Energy bounds for the spin-½ Heisenberg chain with Thue–Morse bonds

An infinite chain has spins Sₙ of length ½ (ħ = 1). A bond of type A adds 0.25 Sₙ·Sₙ₊₁ to H, and one of type B adds Sₙ·Sₙ₊₁. The letters are those of the infinite word that A → AB, B → BA generates. Bound the ground-state energy per site, e.

Bounds are rounded outwards (lower ones down, upper ones up). Gaps come from the printed bounds.

The word begins ABBABAABBAABABBABAABABBA. The letter counts transform by [[1, 1], [1, 1]], with leading eigenvalue 2, so A and B have frequencies 1/2 and 1/2. Counting longer words in the substituted ones gives theirs likewise. Share each term equally among the windows of three spins that hold it. H is the sum of the windows' operators, so e is at least the mean of their lowest levels.

bonds | frequency | operator | lowest level
AA | 1/6 | 0.125 S₁·S₂ + 0.125 S₂·S₃ | −0.125
AB | 1/3 | 0.125 S₁·S₂ + 0.5 S₂·S₃ | −(5 + 2√13)/32 ≈ −0.3816
BA | 1/3 | 0.5 S₁·S₂ + 0.125 S₂·S₃ | −(5 + 2√13)/32 ≈ −0.3816
BB | 1/6 | 0.5 S₁·S₂ + 0.5 S₂·S₃ | −0.5

So e ≥ −0.3586.

On four spins equal shares give −0.3601. Shares may depend on the word, if they still add up along the chain. These optimized and rounded ones do better:

bonds | frequency | operator | lowest level
AAB | 1/6 | 0.1 S₂·S₃ + 0.1 S₃·S₄ | −0.1
ABA | 1/6 | 0.1 S₁·S₂ + 0.8 S₂·S₃ + 0.05 S₃·S₄ | −(19 + 2√217)/80 ≈ −0.6058
ABB | 1/6 | 0.1 S₁·S₂ + 0.5 S₂·S₃ + 0.4 S₃·S₄ | −0.5
BAA | 1/6 | 0.1 S₁·S₂ + 0.2 S₂·S₃ + 0.05 S₃·S₄ | −(7 + 2√13)/80 ≈ −0.1776
BAB | 1/6 | 0.1 S₁·S₂ + 0.1 S₂·S₃ + 0.1 S₃·S₄ | −(3 + 2√3)/40 ≈ −0.1616
BBA | 1/6 | 0.4 S₁·S₂ + 0.5 S₂·S₃ + 0.05 S₃·S₄ | −(19 + 2√91)/80 ≈ −0.4760

So e ≥ −0.3369.

On five spins equal shares give −0.3406. These optimized and rounded ones do better:

bonds | frequency | operator | lowest level
AABA | 1/12 | 0.02 S₁·S₂ + 0.14 S₂·S₃ + 0.5 S₃·S₄ + 0.09 S₄·S₅ | −0.4048
AABB | 1/12 | 0.02 S₁·S₂ + 0.1 S₂·S₃ + 0.22 S₃·S₄ + 0.16 S₄·S₅ | −0.2427
ABAA | 1/12 | 0.08 S₁·S₂ + 0.5 S₂·S₃ + 0.14 S₃·S₄ + 0.03 S₄·S₅ | −0.4096
ABAB | 1/12 | 0.08 S₁·S₂ + 0.5 S₂·S₃ + 0.04 S₃·S₄ | −0.3811
ABBA | 1/6 | 0.12 S₁·S₂ + 0.62 S₂·S₃ + 0.62 S₃·S₄ + 0.11 S₄·S₅ | −0.7028
BAAB | 1/6 | 0 | 0
BABA | 1/12 | 0.04 S₂·S₃ + 0.5 S₃·S₄ + 0.09 S₄·S₅ | −0.3822
BABB | 1/12 | 0.22 S₃·S₄ + 0.16 S₄·S₅ | −(19 + 2√97)/200 ≈ −0.1935
BBAA | 1/12 | 0.16 S₁·S₂ + 0.22 S₂·S₃ + 0.12 S₃·S₄ + 0.03 S₄·S₅ | −0.2554
BBAB | 1/12 | 0.16 S₁·S₂ + 0.22 S₂·S₃ + 0.02 S₃·S₄ | −(10 + √103)/100 ≈ −0.2015

So e ≥ −0.3231.

From above, cut the chain into blocks in symmetrized ground states, so that cut bonds average to zero. For example, open blocks have ground energies −0.188 for A, −0.750 for B, −0.948 for AAB, −0.808 for ABA, −1.135 for ABB and −1.506 for BAB. Optimized cuts give e ≤ −0.265 for blocks of up to 2 spins, −0.304 for 4, −0.3074 for 6, −0.3097 for 8, −0.3102 for 10, −0.3107 for 12 and −0.3108 for 14. With up to six, the main blocks are BBABA (25% of the spins), BABBA (25%) and ABBA (21%). After 10 substitutions A and B become blocks of 1024 and 1024 spins that tile the chain with the frequencies of A and B. On them, matrix-product states of bond dimension 16 have energies of at most −319.30 and −319.11, so the mean energy over the mean length gives e ≤ −0.3117.

In the optimized lower bounds below, each window may pass to the next any operator on their common spins, which can beat the shares printed above. A gap is the distance to −0.3117, as a fraction of |e| ≈ 0.3117.

spins | words | equal shares | gap | optimized | gap | time
3 | 4 | −0.3586 | 15% | −0.3586 | 15% | 0.06 s
4 | 6 | −0.3601 | 16% | −0.336 | 7.8% | 0.1 s
5 | 10 | −0.3406 | 9.3% | −0.32171 | 3.2% | 0.4 s
6 | 12 | −0.3401 | 9.1% | −0.3200 | 2.7% | 0.5 s
7 | 16 | −0.333 | 6.8% | −0.3158 | 1.3% | 2 s
8 | 20 | −0.332 | 6.5% | −0.3158 | 1.3% | 9 s

Hence −0.3158 ≤ e ≤ −0.3117. The lower bound comes from the optimized windows of seven spins in this table, by a separate certificate that is not printed.